The third light-hole miniband of a GaAs/AlGaAs superlattice with six layers in 23.5 nm

At zero in-plane momentum, a light hole's envelope u(z) has H = −(d/dz) p (d/dz) + V, with p = (38.1/m) meV nm² for a relative mass m. These model layers repeat without end:

layer | material | d (nm) | V (meV) | m
1 | Al0.2Ga0.8As | 4 | 100 | 0.11
2 | GaAs | 4 | 0 | 0.09
3 | Al0.2Ga0.8As | 3.5 | 100 | 0.11
4 | GaAs | 4 | 0 | 0.09
5 | Al0.2Ga0.8As | 4 | 100 | 0.11
6 | GaAs | 4 | 0 | 0.09

Enclose miniband 3 for all Bloch vectors, in meV.

All bounds are rounded outwards (lower ones down, upper ones up). Widths, gaps and percentages come from the printed bounds.

A free (Neumann) cut lets u jump, so it can only lower the levels. A hard (Dirichlet) one forces u = 0, and can only raise them. Neither leaves any dependence on the Bloch vector. Cutting all six interfaces leaves boxes with levels V + p(jπ/d)², from j = 0 if free and j = 1 if hard. Here p ≈ 346.4, 423.3, 346.4, 423.3, 346.4, 423.3 and pπ²/d² ≈ 213.7, 261.1, 279.1, 261.1, 213.7, 261.1. Rounded outwards, the free levels start 0, 0, 0, 100 and the hard ones 262, 262, 262, 314.

Cutting through the middles of layers 1, 3 and 5 leaves three wells.

between layers | lowest free levels ≥ | lowest hard levels ≤
1 and 3 | 40.5, 146.2 | 75.3, 299.3
3 and 5 | 40.5, 146.2 | 75.3, 299.3
5 and 1 | 41.5, 143.7 | 72.7, 286.7

Sorted, these put miniband 3 in [41.5, 75.3] and miniband 4 above 143.7, which proves a gap between them.

Each level is certified by a count. A layer's solution with end values u and w gives ⟨H − E⟩ = a(u² + w²) − 2buw, where q = √(|E − V|/p), a = pq cot qd and b = pq/sin qd (hyperbolic if E < V). Adding these forms gives an exact Schur complement, a cyclic matrix in which neighbouring interfaces couple by −b (the last by +b if u is antiperiodic). So the levels below E number Σ ⌊qd/π⌋, over layers with E > V, plus that matrix's negative pivots (Wittrick–Williams).

By Floquet theory the bottom of miniband 3 is the third periodic level. At E = 63.2, with p and q unrounded in the later columns:

layer | E − V | q | qd | a | b
1 | −36.8 | 0.3260 | 1.304 | 130.87 | 66.18
2 | 63.2 | 0.3864 | 1.546 | 4.13 | 163.62
3 | −36.8 | 0.3260 | 1.141 | 138.58 | 80.36
4 | 63.2 | 0.3864 | 1.546 | 4.13 | 163.62
5 | −36.8 | 0.3260 | 1.304 | 130.87 | 66.18
6 | 63.2 | 0.3864 | 1.546 | 4.13 | 163.62

From the interface before layer 1, the diagonal is 135.00, 135.00, 142.71, 142.71, 135.00, 135.00 and the corner entry −163.62. These rounded entries have pivots 135, 103, −118, 197, −0.70, 23.7, of the same signs as the exact ones, so the count is 0 + 2 = 2 and the bottom is above 63.2.

The top of miniband 3 is the third antiperiodic level. At E = 74.4:

layer | E − V | q | qd | a | b
1 | −25.6 | 0.2719 | 1.087 | 118.304 | 71.617
2 | 74.4 | 0.4192 | 1.677 | −18.900 | 178.475
3 | −25.6 | 0.2719 | 0.952 | 127.167 | 85.467
4 | 74.4 | 0.4192 | 1.677 | −18.900 | 178.475
5 | −25.6 | 0.2719 | 1.087 | 118.304 | 71.617
6 | 74.4 | 0.4192 | 1.677 | −18.900 | 178.475

From the interface before layer 1, the diagonal is 99.404, 99.404, 108.267, 108.267, 99.404, 99.404 and the corner entry 178.475. These rounded entries have pivots 99.4, 47.8, −558, 121, −163, −0.36, of the same signs as the exact ones, so the count is 0 + 3 = 3 and the top is below 74.4.

Bisecting on the same count gives the levels for each choice of cut:

cut at | bottom ≥ | top ≤ | excess over the last row's width | time
every interface | 0 | 262 | 2250% | –
every barrier | 41.5 | 75.3 | 203% | 0.3 s
middle of layer 1 only | 62.70 | 74.44 | 5.3% | 43 ms on average
middle of layer 2 only | 62.4 | 145.3 | 643% | –
middle of layer 3 only | 60.8 | 74.4 | 22% | –
middle of layer 4 only | 62.4 | 145.3 | 643% | –
middle of layer 5 only | 62.70 | 74.44 | 5.3% | –
middle of layer 6 only | 60.8 | 145.4 | 659% | –
no cut | 63.24 | 74.39 | – | 41 ms

With no cut, the bottom is also at most 63.25 and the top at least 74.38, so the width lies in [11.13, 11.15]. Miniband 2 ends in [60.88, 60.89], so the gap below lies in [2.35, 2.37]. Miniband 4 starts in [145.37, 145.38], so the gap above lies in [70.98, 71.00].